Bounds on the magnetization curve of the mixed-spin (3/2, 1) Heisenberg antiferromagnet on the Lieb lattice

Spins 3/2 (A sites) and 1 (B sites) sit on the infinite Lieb lattice (a square lattice with an extra site on every bond). Its 2D cell has three sites (A, B1, B2), and B1(0,1) is B1 shifted by (0,1) cells. Each cell's four bonds are equivalent, with J = 1: A–B1, A–B1(0,1), A–B2, A–B2(1,0).
H = Σ J Sᵢ·Sⱼ − h Σ Sᶻᵢ counts each bond once, with ħ = 1. Bound the ground-state energy per site e at every h ≥ 0, and the field h* at which all spins become polarized.

Decimal bounds and ranges are rounded outwards (lower ends down, upper ends up). Gaps come from the rounded bounds.

Let c be the mean of ⟨S·S⟩ over the bonds, and m that of ⟨Sᶻ⟩, which by site letter is m = (1/3)m(A) + (2/3)m(B). Then e = (4/3)c − hm. A piece with total spin T has Tᶻ ≤ T, so any rising line under its levels, plotted against T, is an operator inequality in Tᶻ. Averaged over the piece's symmetry copies, it holds for these means in any state. S₁, S₂, … are a piece's spins as listed, and a sum of spins shares its letter with its quantum number.

The bond B1–A has levels −5/2, −1, 3/2 at T = 1/2, 3/2, 5/2, so c ≥ max[−5/2, (3/2)m(A) + (3/2)m(B) − 13/4, (5/2)m(A) + (5/2)m(B) − 19/4].
(a) On the four-arm star {A, B1, B2, B1(0,1), B2(1,0)}, K = S₂+S₃+S₄+S₅ and T = S₁+K give S₁·K = (1/2)T(T+1) − (1/2)K(K+1) − 15/8. Its lowest level for each T is −9/2, −6, −15/2, −4, 1/2, 6 at T = 1/2, 3/2, 5/2, 7/2, 9/2, 11/2, and Tᶻ averages to m(A) + 4m(B). So
  4c ≥ max[−15/2, (7/2)m(A) + 14m(B) − 65/4, (9/2)m(A) + 18m(B) − 79/4, (11/2)m(A) + 22m(B) − 97/4].

Minimizing e under these, with c ≤ 3/2, |m(A)| ≤ 3/2 and |m(B)| ≤ 1, gives a broken line:
h | optimal c | optimal m(A), m(B) | e ≥
0 to 63/13 | −15/8 | 7/18, 19/36 | −5/2 − (13/27)h
63/13 to 135/19 | −1 | 5/6, 2/3 | −4/3 − (13/18)h
135/19 to 55/7 | 1/8 | 11/10, 17/20 | 1/6 − (14/15)h
above 55/7 | 3/2 | 3/2, 1 | 2 − (7/6)h
As e is concave in h, and its slope is at least −7/6, only the corners need proof, each by a positive combination of the inequalities:
  h = 0: e = (4/3)c ≥ −5/2
  h = 63/13: e = (14/39)(2c − 3m(A) − 3m(B)) + (1/13)(8c − 7m(A) − 28m(B)) ≥ −7/3 − 5/2 = −29/6
  h = 135/19: e = (6/19)(2c − 5m(A) − 5m(B)) + (5/57)(8c − 9m(A) − 36m(B)) ≥ −3 − 395/114 = −737/114
  h = 55/7: e = (22/63)(2c − 5m(A) − 5m(B)) + (5/63)(8c − 11m(A) − 44m(B)) ≥ −209/63 − 485/126 = −43/6

Trial states give upper bounds. In the cone state the spins have azimuth 0° at A, 180° at B1, 180° at B2 in every cell, and one polar angle θ. So e ≤ −2 sin²θ + 2 cos²θ − (7/6)h cos θ, which is least at cos θ = (7/48)h, up to 1.
State 1 has A down and the rest up: c = −3/2 and m = 1/6, so e ≤ −2 − (1/6)h.
State 2 has all spins up: c = 3/2 and m = 7/6, so e ≤ 2 − (7/6)h.

The pieces are added one at a time below. Gaps are relative to 2.000, the size of the trial energy at h = 0. The last column is what the inequalities allow once e is at most the trial energy, before that is rounded.
h | e ≥ from bonds | with (a) | e ≤ | gap | m over its saturated value
0 | −3.334 | −2.500 | −2.000 (state 1) | 25% | ≤ 0.51
2 | −4.334 | −3.463 | −2.340 (cone) | 56% | ≤ 0.70
4 | −5.334 | −4.426 | −3.361 (cone) | 53% | 0.18 to 0.85
6 | −6.334 | −5.667 | −5.062 (cone) | 30% | 0.36 to 0.98

Above h = 55/7 the lower bound equals the polarized state's energy, so h* ≤ 55/7. The cone is lower than that state up to h = 48/7. Small tilts εu, with u = 4, −3, −3 on A, B1, B2, do better. As Σ(uᵢ − uⱼ)² is 196, they change a cell's energy by ε²/2 times hΣSᵢuᵢ² − ΣJSᵢSⱼ(uᵢ − uⱼ)² = 42h − 294, which is negative for h < 7. So 7.000 ≤ h* ≤ 7.858.